Closed-form bounds for a C₂₄H₁₆ hydrocarbon with five hexagons in the Hubbard model

The molecule is C₂₄H₁₆, with the SMILES C=C1C2=CC=CC=C2C2=CC=CC3=C2C1=C(C1=CC=CC=C1)C=C3. Its 24 carbons, numbered in that order, have one π orbital each, and the 28 bonds are 1–2–…–22, 23–24, 2–15, 3–8, 9–14, 13–24, 16–23 and 17–22. The Hamiltonian is H = −t Σ hᵢⱼ + U Σ nᵢ↑nᵢ↓, where hᵢⱼ = Σσ (c†ᵢσ cⱼσ + h.c.) hops along a bond. Here t = 1 and U = 6, so energies are in units of t.

We bracket E₀, the lowest energy of this finite lattice model with 24 π electrons, from the bond graph and its spectrum. Working figures are rounded, while bounds come from interval arithmetic.

Bounds are rounded outwards (lower ones down, upper ones up), and working figures to the nearest. Gaps and percentages come from the printed bounds.

The graph is bipartite, with the 12 atoms 1, 3, 5, 7, 9, 11, 13, 15, 17, 19, 21 and 23 on one sublattice and 12 on the other, so by Lieb's theorem the ground state has spin 0. Its adjacency matrix A has no zero eigenvalues, and the eigenvalues are ±x, where y = x² solves y¹² − 28y¹¹ + 337y¹⁰ − … + 144 = 0. So x = 2.5835, 2.2026, 2.0463, 1.8006, 1.5391, 1.3616, 1.1843, 1 (twice), 0.8225, 0.7838 and 0.3577. Dropping the repulsion gives E₀ ≥ −2Σx ≥ −33.365.

At half filling the repulsion equals 3Σ(nᵢ − 1)². Give each atom all of its repulsion and half of each hop. Its d neighbours act as one orbital with hopping √d/2, so that star's lowest energy is 1.5 − √(2.25 + d). With one of degree 1, 14 of degree 2 and nine of degree 3, E₀ ≥ −0.3028 − 14×0.5616 − 9×0.7913 = −15.2869.

Langer and Mattis's bound splits H − 36 by spin, into two copies of Tσ + 1.5Σsᵢ(nᵢσ − ½), where Tσ is one spin's hopping and sᵢ = 2nᵢ,−σ − 1 = ±1 is conserved. With s the diagonal matrix of those signs, each is at least −½tr√(A² + 2.25 − 1.5(As + sA)). Changing sign on one sublattice reverses only the last term, so by concavity it can be dropped:
E₀ ≥ 36 − tr√(A² + 2.25) ≈ 36 − 2(2.9874 + 2.6649 + 2.5372 + 2.3435 + 2.1491 + 2.0258 + 1.9112 + 2×1.8028 + 1.7107 + 1.6924 + 1.5421) = −14.3398, and the certified bound is E₀ ≥ −14.340.

Counting closed walks avoids the eigenvalues. From tr A² = 56, Jensen's inequality gives E₀ ≥ 36 − 24√(7/3 + 2.25) ≥ −15.381. The graph has 28 bonds, 41 two-bond paths, 62 three-bond paths, nine three-armed stars and five 6-cycles, so tr A⁴ = 2×28 + 4×41 = 220 and tr A⁶ = 2×28 + 12×41 + 6×62 + 12×9 + 12×5 = 1088. The Gauss rule with these moments of y = x² has nodes at the roots of 134y² − 862y + 783, 1.09461 and 5.33822, with weights 16.99434 and 7.00566. It can only overestimate √(y + 2.25), whose fourth derivative is negative, so E₀ ≥ −14.379, which recovers 96% of the 1.041 that Jensen lost.

For upper bounds, let the two spins fill the negative levels of −A with opposite staggered potentials ±Δ. At Δ = 2.6, with ω = √(x² + Δ²), each eigenvalue ±x contributes −x²/ω to the hopping energy and Δ/ω to the total staggered moment.

x | eigenvalues | ω | x²/ω | Δ/ω
2.5835 | 2 | 3.6653 | 1.8210 | 0.7094
2.2026 | 2 | 3.4076 | 1.4237 | 0.7630
2.0463 | 2 | 3.3087 | 1.2656 | 0.7858
1.8006 | 2 | 3.1626 | 1.0252 | 0.8221
1.5391 | 2 | 3.0214 | 0.7840 | 0.8605
1.3616 | 2 | 2.9350 | 0.6317 | 0.8859
1.1843 | 2 | 2.8570 | 0.4909 | 0.9100
1.0000 | 4 | 2.7857 | 0.3590 | 0.9333
0.8225 | 2 | 2.7270 | 0.2481 | 0.9534
0.7838 | 2 | 2.7156 | 0.2262 | 0.9574
0.3577 | 2 | 2.6245 | 0.0488 | 0.9907

The hopping energy is −17.3664, and the moment per atom is m = 0.87540. Each atom's double occupancy is (1 − mᵢ²)/4, and uneven moments only lower the total, so this spin-density wave's repulsion is at most 36(1 − m²) ≈ 8.4123, and E₀ ≤ −8.954. A self-consistent unrestricted determinant reaches −8.978, with |n↑ − n↓| = 0.95 (1), 0.89 (4, 5, 6, 7, 10, 11, 12, 18, 19, 20, 21, 22, 23, 24), 0.85 (14, 15, 16) and 0.84 (2, 3, 8, 9, 13, 17) on the atoms in brackets.

A product of singlets puts the six-electron ground state on the hexagons {3, 4, 5, 6, 7, 8}, {9, 10, 11, 12, 13, 14} and {17, 18, 19, 20, 21, 22} (at most −2.6485 each) and the two-electron one on 1–2, 15–16 and 23–24 (3 − √13 = −0.6056 each). The other seven bonds average to zero, so E₀ ≤ −9.762.

With the product of singlets, −14.340 ≤ E₀ ≤ −9.762, a gap of 47% of that state's binding energy from separate atoms. Redoing the closed-form constructions at other U, with Δ retuned (to 0, the free determinant, for U ≤ 2), gives:

U | E₀ ≥ | ≤ spin-density wave | ≤ product of singlets | gap to the best of these
0.5 | −30.541 | −30.364 | −27.122 | 0.58%
1 | −28.053 | −27.364 | −24.487 | 2.5%
2 | −23.926 | −21.364 | −19.936 | 12%
4 | −18.115 | −12.840 | −13.491 | 34%
8 | −11.754 | −6.834 | −7.560 | 55%
16 | −6.626 | −3.478 | −3.919 | 69%